Building the Kantorovich potential of five electrons on 9 sites of a simple cubic lattice

A finite lattice model has five electrons, at most one per site. The sites are A (1,0,0), B (1,1,0), C (2,1,0), D (3,1,0), E (0,2,0), F (1,2,0), G (2,2,0), H (2,3,0), J (1,1,1). The Coulomb pair energy 60/r is rounded to w = 60, 42, 35, 30, 27, 24, 19 at squared distances r² = 1, 2, 3, 4, 5, 6, 10. The mean occupations are ρ = A 0.8, B 0.8, C 0.4, D 0.2, E 0.6, F 0.8, G 0.6, H 0.4, J 0.4. A plan is a mixture of configurations (lists of occupied sites) with these means, and V is the least mean repulsion of any plan. No quantum state with these occupations has less.

The pair energies are
   B  C  D  E  F  G  H  J
A 60 42 27 27 30 27 19 42
B    60 30 42 60 42 27 60
C       60 27 42 60 30 42
D          19 27 42 27 27
E             60 30 27 35
F                60 42 42
G                   60 35
H                      24

Given any potential u on the sites, call a configuration's repulsion minus its sum of u its net energy. If c is the lowest of the 126 net energies, averaging gives V ≥ c + Σ u_i ρ_i. Start from u = 0. The lowest configuration is ADEHJ, so V ≥ c = 27 + 27 + 19 + 42 + 19 + 27 + 27 + 27 + 35 + 24 = 274.

If every lowest configuration has at most k electrons in a set S, but ρ(S) > k, raising u on S by δ gains δ(ρ(S) − k), until a fuller configuration ties. Each step scans many sets for an S with a large gain. It lists the configurations that are lowest, then one that ties with them soonest and its present net energy.
1. S = BCFG has ρ = 2.6 but gets none from ADEHJ. ABDEH has 1 there, at 305, so δ = 31. Now u = (0, 31, 31, 0, 0, 31, 31, 0, 0), c = 274, V ≥ 354.6.
2. S = BCFG has ρ = 2.6 but gets at most 1 from ABDEH, ACDEH, ADEFH, ADEGH, ADEHJ. ABDEG has 2 there, at 346 − 31 − 31 = 284, so δ = 10. Now u = (0, 41, 41, 0, 0, 41, 41, 0, 0), c = 264, V ≥ 370.6.
3. S = ABEFJ has ρ = 3.4 but gets at most 3 from ABDEG, ABDEH, ACDEH, ACDFH, ACEFH, ADEFH, ADEGH, BDEGH. ADEFJ has 4 there, at 336 − 41 = 295, so δ = 31. Now u = (31, 72, 41, 0, 31, 72, 41, 0, 31), c = 171, V ≥ 383.
4. S = BCFG has ρ = 2.6 but gets at most 2 from ABDEG, ABDEH, ACEFH, ADEFH, ADEFJ. ABDFG has 3 there, at 405 − 31 − 72 − 72 − 41 = 189, so δ = 18. Now u = (31, 90, 59, 0, 31, 90, 59, 0, 31), c = 135, V ≥ 393.8.
5. S = BCJ has ρ = 1.6 but gets 1 from ABDEG, ABDFG, ACEFG, ACEFH. ABCFH has 2 there, at 412 − 31 − 90 − 59 − 90 = 142, so δ = 7. Now u = (31, 97, 66, 0, 31, 90, 59, 0, 38), c = 128, V ≥ 398.
6. S = BJ has ρ = 1.2 but gets at most 1 from ABCFH, ABDEG, ABDFG, ACEFG, ACEFH. BDEGJ has 2 there, at 362 − 97 − 31 − 59 − 38 = 137, so δ = 9. Now u = (31, 106, 66, 0, 31, 90, 59, 0, 47), c = 119, V ≥ 399.8.
7. S = AEFJ has ρ = 2.6 but gets 2 from ABCFH, ABDEG, ABDFG, BDEGJ. ABEFG has 3 there, at 438 − 31 − 106 − 31 − 90 − 59 = 121, so δ = 2. Now u = (33, 106, 66, 0, 33, 92, 59, 0, 49), c = 115, V ≥ 401.

The lowest configurations can now be mixed into ρ, and such a plan attains the bound:
probability | configuration | repulsion | sum of u
0.4 | ABEFG | 60 + 27 + 30 + 27 + 42 + 60 + 42 + 60 + 30 + 60 = 438 | 323
0.2 | ABCFH | 60 + 42 + 30 + 19 + 60 + 60 + 27 + 42 + 30 + 42 = 412 | 297
0.2 | ACFHJ | 42 + 30 + 19 + 42 + 42 + 30 + 42 + 42 + 42 + 24 = 355 | 240
0.2 | BDEGJ | 30 + 42 + 42 + 60 + 19 + 42 + 27 + 30 + 35 + 35 = 362 | 247
Hence V = 0.4·438 + 0.2·412 + 0.2·355 + 0.2·362 = 401, which is 53.76 below the mean field, Σ_{i<j} w_ij ρ_i ρ_j = 454.76. Relative to that 53.76, the gap was 236% initially, 57% after step 2, 13% after step 4 and 2.2% after step 6.

A state with this density exceeds V by its mean net energy above c. The next configurations are ACEFJ (1 above), BCFHJ (1 above), ABDEF (3 above), ABDFH (3 above), ABFGJ (4 above) and BDFGJ (4 above), which ties with one other. So any state with this density, quantum or classical, whose repulsion is at most 401.1 has at least 90% of its probability on the six lowest ones.